Band bottom of a tetragonal array of quantum dots with space group P4₃

A particle in the infinite continuum has H = −∇²/(4π²) + V. The cell is spanned by perpendicular vectors of lengths 1, 1 and 0.8. With centres in fractional coordinates, V = −4 in cubes of side 0.32 (parallel to the axes) centred at (1/8, 0.35, 0.65), (0.35, 7/8, 0.9), (0.65, 1/8, 0.4) and (7/8, 0.65, 0.15); and V = 0 elsewhere. Bound its least energy E₀.

Bounds are rounded outwards (lower ones down, upper ones up), and each term in a sum's upper bound is rounded up. Percentage widths come from the printed numbers.

The cubes fill f = 4×0.32³/0.8 ≈ 0.16384 of the cell. So ⟨V⟩ ≈ −0.65536, its variance is σ² ≈ 2.192, and −4 ≤ E₀ ≤ −0.655. Wave vectors are listed in the reciprocal basis, so exp(2πi G·r) is periodic for integers G = (h, j, l), and |G|² = h² + j² + 1.5625l². The ground state is periodic, and every wave but the constant has kinetic energy t = |G|² ≥ 1. Temple's bound fails, since 1 − 4 doesn't exceed ⟨V⟩. Capping all those t at 1 lowers H to 1 + V minus the projector on the constant. So E is a lower bound if 1 + V − E is positive, with harmonic mean at least 1. At E = −3.205 that mean is 1/(0.16384/0.205 + 0.83616/4.205) ≈ 1.0019.

The Fourier coefficients are V(G) = V f F S, where F is the product of sin x/x at x = π × side × each Cartesian component of G, and S is the mean of exp(−2πi G·r) over the centres. Let w sum |V(G)|² over a set of equivalent G, so that by Parseval the w total σ². Among the first shells, it vanishes for (0, 0, 1). Off the constant, H ≥ t − 4, so by the Schur complement any E below −3 with Σ w/(t − 4 − E) ≤ ⟨V⟩ − E is a lower bound. Try E = −3.003, with F and w calculated from unrounded values:

G | count | t | F | S | w | w/(t − 0.997) ≤
(1, 0, 0) | 4 | 1 | 0.840 | 0.060 | 0.004313403 | 1.4379
(1, 1, 0) | 4 | 2 | 0.705 | −0.416 | 0.1477 | 0.1473
(1, 0, 1) | 8 | 2.5625 | 0.636 | 0.524 − 0.119i | 0.4007 | 0.2560
(1, 1, 1) | 8 | 3.5625 | 0.534 | 0.354 − 0.354i | 0.2448 | 0.0955
(2, 0, 0) | 4 | 4 | 0.450 | −0.155 | 0.00831 | 0.0028
(2, 1, 0) | 4 | 5 | 0.378 | −0.850 | 0.1773 | 0.0443
(1, 2, 0) | 4 | 5 | 0.378 | 0.632 | 0.0979 | 0.0245

The remaining 1.111, or 51% of σ², has t ≥ 5.5625 and adds at most 0.2434. The total, 2.2517, is under ⟨V⟩ − E ≥ 2.3476, so E₀ ≥ −3.003, which beats −3.205.

Now keep all waves below t = Λ, and write [g] for a function's matrix in them. Schur's bound subtracts ([V²] − [V]²)/(Λ − 4 − E) from [V]. Capping the kinetic energy at Λ replaces [V] by [1/(Λ + V − E)]⁻¹ − Λ + E, since a positive g is at least [1/g]⁻¹. Either way, E is a lower bound if t plus that matrix has no eigenvalue below E.

waves | Λ | Ritz (upper) | Schur | capped | width/(⟨V⟩ − E₀) | time
1 | 1 | −0.65 | −3.72 | −3.21 | 365% | 5 ms
19 | 3.56 | −0.89 | −2.46 | −1.91 | 146% | 9 ms
47 | 6.25 | −1.20 | −1.78 | −1.56 | 51% | 15 ms
153 | 13 | −1.328 | −1.446 | −1.426 | 14% | 0.1 s
395 | 24.25 | −1.343 | −1.390 | −1.385 | 6.0% | 0.8 s
1011 | 45 | −1.356 | −1.371 | −1.371 | 2.1% | 11 s

So −1.371 ≤ E₀ ≤ −1.356. The table's percentages take ⟨V⟩ − E₀ as 0.70064. From 153 waves on, the width falls about as Λ^−1.5. The Ritz state has kinetic energy 0.87, and 56% of its weight in the cubes, which fill 16%.

Second-order perturbation theory has Σw/t ≈ 0.0043 + 0.0739 + 0.1564 + 0.0687 + 0.0021 + 0.0355 + 0.0196, plus at most 0.1998. Its energy, in [−1.216, −1.015], is provably too high.

At other strengths:

V scaled by | ⟨V⟩ | capped, one wave | E₀ from 395 waves
−1 | 0.655 | 0.134 | [0.375, 0.387]
0.25 | −0.164 | −0.405 | [−0.1968, −0.1949]
1 | −0.655 | −3.205 | [−1.385, −1.343]
4 | −2.621 | −15.173 | [−11.57, −11.22]